An acceptor in a spherical valence band under uniaxial strain

The Luttinger parameters are γ₁ = 1 and γ₂ = γ₃ = 0.25. With spin-3/2 matrices J, in effective atomic units, H = 0.8125p² − 0.25(p·J)² + 0.05J_z² − 1/r. Enclose E, the lowest level with F_z = L_z + J_z = 5/2 and odd parity, in the 3D continuum.

Bounds are rounded outwards (lower ones down, upper ones up). Gaps and percentages come from the printed numbers.

The bands' inverse masses are 0.5 and 1.5. At p = 0 the states J_z = 3/2, 1/2, −1/2, −3/2 have energies 0.1125, 0.0125, 0.0125 and 0.1125, so the lowest edge is E₀ = 0.0125. The kinetic energy is ½p·Gp for a 12×12 matrix G, whose symmetric choice has eigenvalues 0 (×4), 1.25 (×6) and 2.25 (×2). The momenta commute, so ½iε_abc J_c can be added to G_ab for free, which makes them 0.5 (×10) and 3.5 (×2).

The kinetic energy is at least 0.25p², and the sector's lowest Coulomb level has n = 2, so E ≥ −1/(2·0.5·2²) + 0.0125 ≥ −0.23750. From above, the trial function r e^(−λr) with nℓ, m, spin = 2p, 1, 3/2 has ⟨H⟩ = 0.55λ² − 0.5λ + 0.1125, and λ = 0.45 gives E ≤ −0.00112.

To prove E ≥ ε, show that H − ε has no negative eigenvalue. For a share t of the kinetic energy, write H − ε = [t(p² + λ²)/2 − 1/r] + W. The bracket is diagonal in the Sturmians, which are Coulomb functions with the common exponent λ and ⟨1/r⟩ = 1. Its entries are tλn − 1, with n = radial nodes + ℓ + 1, so only the first few are negative. W is a sum of squares ‖Xψ‖². Projecting each Xψ on a few Sturmians can only lower it, and leaves a finite matrix (Bazley–Fox).

Take t = 0.49, λ = 0.82 and ε = −0.15224, so that W = ½p·(G − 0.49)p + diag(0.100002, 0.000002, 0.000002, 0.100002). Drop the last term, which is positive. Let c₁ to c₆ be ψ's coefficients on (nℓ, m, spin) = (2p, 1, 3/2), (3p, 1, 3/2), (4p, 1, 3/2), (4f, 3, −1/2), (4f, 2, 1/2), (4f, 1, 3/2). The bracket is nonnegative on all others, and on these it gives
  −0.1964c₁² + 0.2054c₂² + 0.6072c₃² + 0.6072c₄² + 0.6072c₅² + 0.6072c₆².
Projected on n ≤ 3, the term in p·(G − t)p adds
  0.4173(c₁ + 0.003275c₂ − 0.3142c₃ + 0.8509c₄ − 0.6948c₅ + 0.3805c₆)²
  + 0.004096(c₂ + (√10/5)c₃ − (10√3/61)c₄ + (10√2/61)c₅ − (2√15/61)c₆)²
  + 0.002050(c₃)²
  + 0.01119(c₄ − 0.3678c₅ + (10√5/111)c₆)²
  + 0.007997(c₅ − 0.1265c₆)²
  + 0.006576(c₆)².
The sum has the diagonal 0.221, 0.210, 0.652, 0.921, 0.818, 0.675. Eliminating c₆ down to c₁ gives the pivots 0.675, 0.800, 0.828, 0.632, 0.209, 0.015. With no negative pivots, E ≥ −0.15224.

Now every square is projected on n ≤ N + 1 and ℓ ≤ max ℓ + 1. The upper bound is Rayleigh–Ritz's on n ≤ N, with its own λ, and both are checked in interval arithmetic.
N | max ℓ | functions | λ | t | lower | upper | gap/binding | seconds, given λ
2 | 1 | 1 | 0.7 | 0.46 | −0.101 | −0.001 | 1.2 | 0.05
3 | 2 | 2 | 0.6 | 0.498 | −0.084 | −0.001 | 0.96 | 0.04
4 | 3 | 6 | 0.6 | 0.49 | −0.0768 | −0.0717 | 0.059 | 0.05
6 | 5 | 18 | 1 | 0.17 | −0.07397 | −0.07338 | 0.0069 | 0.07
8 | 6 | 34 | 1 | 0.17 | −0.073641 | −0.073512 | 0.0015 | 0.07
11 | 7 | 74 | 1.2 | 0.11 | −0.073562 | −0.0735412 | 2.4e-4 | 0.07
15 | 8 | 122 | 1.2 | 0.11 | −0.0735480 | −0.07354492 | 3.6e-5 | 0.1
21 | 9 | 242 | 1.5 | 0.076 | −0.07354560 | −0.073545358 | 2.8e-6 | 0.2
29 | 11 | 442 | 2 | 0.043 | −0.073545415 | −0.073545392 | 2.7e-7 | 0.6
The binding energy obeys 0.086045392 ≤ E₀ − E ≤ 0.086045415, and relative gaps use its lower end. The earlier lower bounds fall short of the best upper one by 191% (heaviest mass) and 91% (the worked projection).

Keeping only the lowest angular momenta, at N = 15 and the same λ, with t searched afresh:
max ℓ | its weight in ψ at N = 29 (uncertified) | lower | upper
1 | 0.5563 | −0.110 | −0.001
3 | 0.4414 | −0.07375 | −0.07310
5 | 0.0023 | −0.0735488 | −0.0735429

The best Ritz function's moments (uncertified), with the first trial's in brackets, are ⟨1/r⟩ ≈ 0.285 (0.225), ⟨r⟩ ≈ 4.71 (5.56), ⟨p²⟩ ≈ 0.540 (0.203), ⟨J_z⟩ ≈ 0.768 (1.50) and ⟨J_z²⟩ ≈ 1.38 (2.25).

Other levels, bounded the same way:
sector | level | lower | upper | level − E ≥ | ≤
F_z = 3/2, even | 1 | −0.546396 | −0.546338 | −0.472851 | −0.472792
F_z = 1/2, even | 1 | −0.628670 | −0.628607 | −0.555125 | −0.555061
F_z = 3/2, odd | 1 | −0.181445 | −0.181441 | −0.107900 | −0.107895

Varying the coefficient of J_z²:
coefficient of J_z² | E₀ | binding at least | at most
0 | 0 | 0.156299 | 0.156301
0.025 | 0.00625 | 0.118165 | 0.118168
0.05 | 0.0125 | 0.086045 | 0.086046
0.1 | 0.025 | 0.049681 | 0.049686
0.2 | 0.05 | 0.040742 | 0.040744